Bazley's bounds for two anyons with statistics parameter 2/5 in a trap, with dipolar repulsion

Two anyons in a plane gain the phase exp(iπα), α = 2/5, on exchange, and their wavefunction vanishes at contact. They have H = ½(p₁² + p₂² + r₁² + r₂²) + V in oscillator units, with V = 2/r³ at distance r. E is the lowest level with relative angular momentum α and an unexcited centre of mass.

Bounds are rounded outwards (lower ones down, upper ones up). Gaps come from the printed numbers.

Write the state as f(r) times the free r^(2/5) exp(−r²/4). On f, H = 12/5 + K + V, and means ⟨…⟩ have the weight r^(9/5) exp(−r²/2). Here Krᵏ = k rᵏ − k(k + 4/5) rᵏ⁻², so Kr² = −28/5 + 2r². ⟨Krᵏ⟩ = 0 and ⟨r⟩ = μ = √2 Γ(19/10)/Γ(7/5) ≈ 1.532963 give ⟨r²⟩ = 14/5, ⟨r³⟩ = (19/5)μ, ⟨r⁴⟩ = 336/25, ⟨r⁵⟩ = (551/25)μ and ⟨r⁷⟩ = (21489/125)μ.

K has eigenfunctions f₀ = 1 and f₁ = 1 − (5/14)r², at 0 and 2, and ⟨f₁²⟩ = ⟨1 − (5/7)r² + (25/196)r⁴⟩ = 1 − 2 + 12/7 = 5/7. If P projects on the first n, Schwarz's inequality gives Bazley's V ≥ P(PV⁻¹P)⁻¹P. K plus this smaller operator is an n × n matrix with all other levels untouched, so its levels are lower bounds. V⁻¹ = r³/2 needs
⟨f₀|r³|f₀⟩ = ⟨r³⟩ = (19/5)μ
⟨f₀|r³|f₁⟩ = ⟨r³ − (5/14)r⁵⟩ = (19/5)μ − (551/70)μ = −(57/14)μ
⟨f₁|r³|f₁⟩ = ⟨r³ − (5/7)r⁵ + (25/196)r⁷⟩ = (19/5)μ − (551/35)μ + (21489/980)μ = (1957/196)μ.
Normalized, V⁻¹ ≈ [[2.913, −3.692], [−3.692, 10.71]], which is inverted before rounding.
n = 1 gives the level 2/((19/5)μ) ≈ 0.343 < 2, so E − 12/5 ≥ 0.343.
For n = 2, inverting and adding K gives [[0.6097, 0.2101], [0.2101, 2.1657]], with lowest eigenvalue 1.3877 − √(0.778² + 0.2101²) ≈ 0.582 < 4, so E − 12/5 ≥ 0.581.

Against the weight's r^(9/5), ⟨r⁻³⟩ diverges, so first-order theory gives no upper bound. Here are the bounds on E − 12/5, with gaps relative to V's shift of this level, about 0.901.
n | lower | below the final upper bound
1 | 0.343 | 62%
2 | 0.581 | 35%
4 | 0.787 | 13%
8 | 0.875 | 2.9%
16 | 0.8970 | 0.41%
32 | 0.90048 | 0.028%
The last step divides the gap by 0.41/0.028 ≈ 15. Inner projections and Rayleigh–Ritz on 24 powers of r, odd ones included and the trial ones starting at r (0.25 s), give 0.90072766 ≤ E − 12/5 ≤ 0.90072839. Altogether 3.30072766 ≤ E ≤ 3.30072839.